Testing a trial state with one node for a sextic potential on the half-line

(a) A particle on the half-line x > 0, with ψ(0) = 0, has H = −d²/dx² + V with V = x⁶/4 + x⁴ + x²/2 (ħ²/2m = 1). E₀ < E₁ < … are its levels. Writing ψ = xf(x) makes f a radial function in 3 dimensions, with ∇²f = f″ + 2f′/x and weight x². The state f = (x² − 1/2)φ with φ = e^(−x²) has as many nodes as the eigenfunction of E₁, and mean energy C. Prove or refute the claim E₁ ≤ C.
(b) As in (a), with V = x⁶/4 + x⁴ + 9x², f = (x² − 1/4)φ and φ = e^(−3x²/2).

Bounds are rounded outwards (lower ones down, upper ones up), and C is rounded towards E₁. Gaps and percentages come from the rounded numbers as printed.

(a) The variational principle covers the trial state only if it is orthogonal to the exact lowest state. Here f′/φ = 3x − 2x³. Averaging over the normalized φ², ⟨xⁿ⁺²⟩/⟨xⁿ⟩ = (n + 3)/4, so ⟨x²⟩ = 3/4, ⟨x⁴⟩ = 15/16, ⟨x⁶⟩ = 105/64, ⟨x⁸⟩ = 945/256 and ⟨x¹⁰⟩ = 10395/1024. Then
  norm = ⟨x⁴ − x² + 1/4⟩ = 15/16 − 3/4 + 1/4 = 7/16
  kinetic = ⟨4x⁶ − 12x⁴ + 9x²⟩ = 105/16 − 45/4 + 27/4 = 33/16
  potential = ⟨x¹⁰/4 + 3x⁸/4 − 7x⁶/16 − x⁴/4 + x²/8⟩ = 10395/4096 + 2835/1024 − 735/1024 − 15/64 + 3/32 = 18219/4096
so C = (33/16 + 18219/4096)/(7/16) = 26667/1792 > 14.88.

Let ξ = P exp(−∫W dx) have one node in x > 0. States that vanish at ξ's node form a subspace of codimension one, on which Barta's argument works on each side, so E₁ ≥ inf U with U = Hξ/ξ = V + div W − W² + (2WP′ − ∇²P)/P and div W = W′ + 2W/x. W is chosen to cancel the pole, and primes mean d/dx. Take P = x² − 2/3 and W = 9x/4. Then
  2WP′ − ∇²P = 9x² − 6 = 9(x² − 2/3)
  V + div W − W² = x⁶/4 + x⁴ − 73x²/16 + 27/4
  U = x⁶/4 + x⁴ − 73x²/16 + 63/4
  U − 95/8 = x⁶/4 + x⁴ − 73x²/16 + 31/8 = (x² − 3/2)²(x²/4 + 31/18) + x⁴/36 + x²/24 ≥ 0
so E₁ ≥ 95/8 > 11.87.

A second Ritz value is always an upper bound. Take φ = e^(−5x²/4) and the orthogonal χ = (x² − 3/5)φ. Matrix elements are taken as (g, Hh) = ∫(g′h′ + Vgh). Averaging over the normalized φ², ⟨xⁿ⁺²⟩/⟨xⁿ⟩ = (n + 3)/5, so ⟨x²⟩ = 3/5, ⟨x⁴⟩ = 3/5, ⟨x⁶⟩ = 21/25, ⟨x⁸⟩ = 189/125 and ⟨x¹⁰⟩ = 2079/625. Then
  (φ, Hφ) = ⟨x⁶/4 + x⁴ + 27x²/4⟩ = 21/100 + 3/5 + 81/20 = 243/50
  (φ, Hχ) = ⟨x⁸/4 + 17x⁶/20 + 123x⁴/20 − 181x²/20⟩ = 189/500 + 357/500 + 369/100 − 543/100 = −81/125
  (χ, Hχ) = ⟨x¹⁰/4 + 7x⁸/10 + 141x⁶/25 − 887x⁴/50 + 1243x²/100⟩ = 2079/2500 + 1323/1250 + 2961/625 − 2661/250 + 3729/500 = 2151/625
  ‖χ‖² = ⟨x⁴ − 6x²/5 + 9/25⟩ = 3/5 − 18/25 + 9/25 = 6/25
The Ritz values solve (E − 243/50)(E − 717/50) = 2187/1250, so E₀ ≤ 48/5 − √((237/50)² + 2187/1250) = 48/5 − 93√7/50 < 4.68 and E₁ ≤ 48/5 + √((237/50)² + 2187/1250) = 48/5 + 93√7/50 < 14.53. That is less than C, so the claim is true here.

So 11.87 ≤ E₁ ≤ 14.53, a gap of 28% of the spacing E₁ − E₀ (9.61). Numerically (uncertified) E₁ ≈ 14.241. On the same scale the lower bound misses it by 25%, and the upper by 3.0%.

(b) Here f′/φ = 11x/4 − 3x³. Averaging over the normalized φ², ⟨xⁿ⁺²⟩/⟨xⁿ⟩ = (n + 3)/6, so ⟨x²⟩ = 1/2, ⟨x⁴⟩ = 5/12, ⟨x⁶⟩ = 35/72, ⟨x⁸⟩ = 35/48 and ⟨x¹⁰⟩ = 385/288. Then
  norm = ⟨x⁴ − x²/2 + 1/16⟩ = 5/12 − 1/4 + 1/16 = 11/48
  kinetic = ⟨9x⁶ − 33x⁴/2 + 121x²/16⟩ = 35/8 − 55/8 + 121/32 = 41/32
  potential = ⟨x¹⁰/4 + 7x⁸/8 + 545x⁶/64 − 71x⁴/16 + 9x²/16⟩ = 385/1152 + 245/384 + 19075/4608 − 355/192 + 9/32 = 16331/4608
so C = (41/32 + 16331/4608)/(11/48) = 22235/1056 < 21.056.

The harmonic potential V₀ = 49x²/4 has levels eₙ = (7/2)(4n + 3). Since
  V − V₀ + 33/16 = x⁶/4 + x⁴ − 13x²/4 + 33/16 = (x² − 1)²(x²/4 + 1/2) + (x² − 5/4)² ≥ 0
min–max gives E₁ ≥ 49/2 − 33/16 = 359/16. That exceeds C, so the claim is false.

Take φ = e^(−7x²/4) and the orthogonal χ = (x² − 3/7)φ. Averaging over the normalized φ², ⟨xⁿ⁺²⟩/⟨xⁿ⟩ = (n + 3)/7, so ⟨x²⟩ = 3/7, ⟨x⁴⟩ = 15/49, ⟨x⁶⟩ = 15/49, ⟨x⁸⟩ = 135/343 and ⟨x¹⁰⟩ = 1485/2401. Then
  (φ, Hφ) = ⟨x⁶/4 + x⁴ + 85x²/4⟩ = 15/196 + 15/49 + 255/28 = 465/49
  (φ, Hχ) = ⟨x⁸/4 + 25x⁶/28 + 583x⁴/28 − 451x²/28⟩ = 135/1372 + 375/1372 + 8745/1372 − 1353/196 = −54/343
  (χ, Hχ) = ⟨x¹⁰/4 + 11x⁸/14 + 2003x⁶/98 − 3139x⁴/98 + 2725x²/196⟩ = 1485/9604 + 1485/4802 + 30045/4802 − 47085/4802 + 8175/1372 = 6900/2401
  ‖χ‖² = ⟨x⁴ − 6x²/7 + 9/49⟩ = 15/49 − 18/49 + 9/49 = 6/49
The Ritz values solve (E − 465/49)(E − 1150/49) = 486/2401, so E₀ ≤ 1615/98 − √((685/98)² + 486/2401) < 9.476 and E₁ ≤ 1615/98 + √((685/98)² + 486/2401) < 23.484.

So 22.437 ≤ E₁ ≤ 23.484, a gap of 7.5% of the spacing E₁ − E₀ (14.0). Numerically (uncertified) E₁ ≈ 23.4231. On the same scale the lower bound misses it by 7.0%, and the upper by 0.44%.